A two-dimensional donor in a disc with a magnetic field: local-energy bounds

In effective atomic units, H = ½(−i∇ + A)² − 1/r acts in the 2D continuum region r < 3, with ψ = 0 at r = 3. The vector potential A_φ = ½r describes a uniform field B = 1. States go as e^(imφ). Bound E, the second level with m = 0, from both sides. Levels are counted within that sector.

Bounds are rounded outwards (lower ones down, upper ones up). Gaps and shortfalls come from the printed numbers.

Here ½(m/r + A_φ)² = 0.125r². The term 0.125r² is at least 0. Removing the wall at r = 3 lowers every level, to the Coulomb level n = 3/2, so E ≥ −1²/(2·1.5²) ≥ −0.2223.

Put r = 3x and write the radial function as f(x). On 0 < x < 1,
  Hf = [−4x f″ − 4f′ − (24 − 81x³)f]/(72x).
The boundary condition is f(1) = 0. Any such f with one simple node and a bounded local energy e = Hf/f is the second eigenfunction of H − e, with eigenvalue 0, so E lies between the extremes of e. The node is put at x = 2/9. For e to stay finite, f needs f′(0) = −6f(0) (the cusp), f″(1) = −f′(1) and f″(2/9) = −(9/2)f′(2/9).

The simplest choice is f = 884 − 5304x + 5579x² + 3160x³ − 6947x⁴ + 2628x⁵ = (1 − x)(2 − 9x)(442 − 221x − 415x² + 292x³). Then e = (19016 − 19240x + 28794x² − 17901x³ − 33615x⁴ + 23652x⁵)/(31824 − 15912x − 29880x² + 21024x³), which is least at x = 1 and greatest near x = 0.65, so 353/3528 ≤ E ≤ 0.718.

Degree 6 allows:
  f = (1 − x)(2 − 9x)(396 − 198x − 404x² + 385x³ − 81x⁴) = 792 − 4752x + 4934x² + 3432x³ − 8033x⁴ + 4356x⁵ − 729x⁶,
  f′ = −4752 + 9868x + 10296x² − 32132x³ + 21780x⁴ − 4374x⁵,
  f″ = 9868 + 20592x − 96396x² + 87120x³ − 21870x⁴,
  72x·Hf = 35104x − 241968x² + 495896x³ − 627720x⁴ + 400086x⁵ + 295488x⁶ − 650673x⁷ + 352836x⁸ − 59049x⁹,
  e = (17552 − 24448x + 34500x² − 14094x³ − 32724x⁴ + 31185x⁵ − 6561x⁶)/(28512 − 14256x − 29088x² + 27720x³ − 5832x⁴).
Expand both polynomials in x^j(1 − x)^(6 − j):
j | numerator | denominator | ratio
0 | 17552 | 28512 | 0.616
1 | 80864 | 156816 | 0.516
2 | 175540 | 327312 | 0.536
3 | 230466 | 339048 | 0.680
4 | 150794 | 187920 | 0.802
5 | 44527 | 54936 | 0.811
6 | 5410 | 7056 | 0.767
The denominators are positive, so f has no other zero and e is a weighted mean of the ratios. Rows 1 and 5, rounded outwards, prove 0.515 ≤ E ≤ 0.811. Subdivision sharpens that to 0.561 ≤ E ≤ 0.786, with e least near x = 0.21.

The next level in the sector is Δ ≈ 2.30 higher. Polynomials that share a numerical solution's node, near x = 0.2199, are fitted to flatten e about its energy. Checked exactly, they give:
degree | lower | upper | gap/Δ | seconds
7 | 0.647 | 0.693 | 0.020 | 0.01
9 | 0.6664 | 0.6686 | 9.6e-4 | 0.02
11 | 0.667596 | 0.667673 | 3.3e-5 | 0.03
13 | 0.6676324 | 0.6676342 | 7.8e-7 | 0.03

At E ≈ 0.6676 the eigenfunction's series begins 1 − 6x + 6.00x² + 4.01x³ − 4.74x⁴ − 5.65x⁵, and f/792 begins 1 − 6x + 6.23x² + 4.33x³ − 10.1x⁴ + 5.5x⁵. The printed f of degree 6 has ⟨r⟩ ≈ 1.597, against 1.571 for the eigenfunction (both uncertified). Its bounds are 0.098 Δ apart, while its mean energy is only 7.0e-4 Δ above E (from unrounded values). With the node held at 2/9, the fit of degree 13 gives only 0.56 ≤ E ≤ 0.69, a gap of 0.057 Δ. The comparison bound falls short of the best upper bound by 0.39 Δ (free atom).

Local-energy bounds on the lowest level at five values of m:
m | lower | upper
1 | 0.8693 | 0.8694
0 | −1.9550 | −1.9549
−1 | −0.1307 | −0.1306
−2 | 0.2928 | 0.2929
−3 | 0.7272 | 0.7273
So E lies above the lowest levels of m = 0, −1 and −2, and below every level of m = 1 and −3.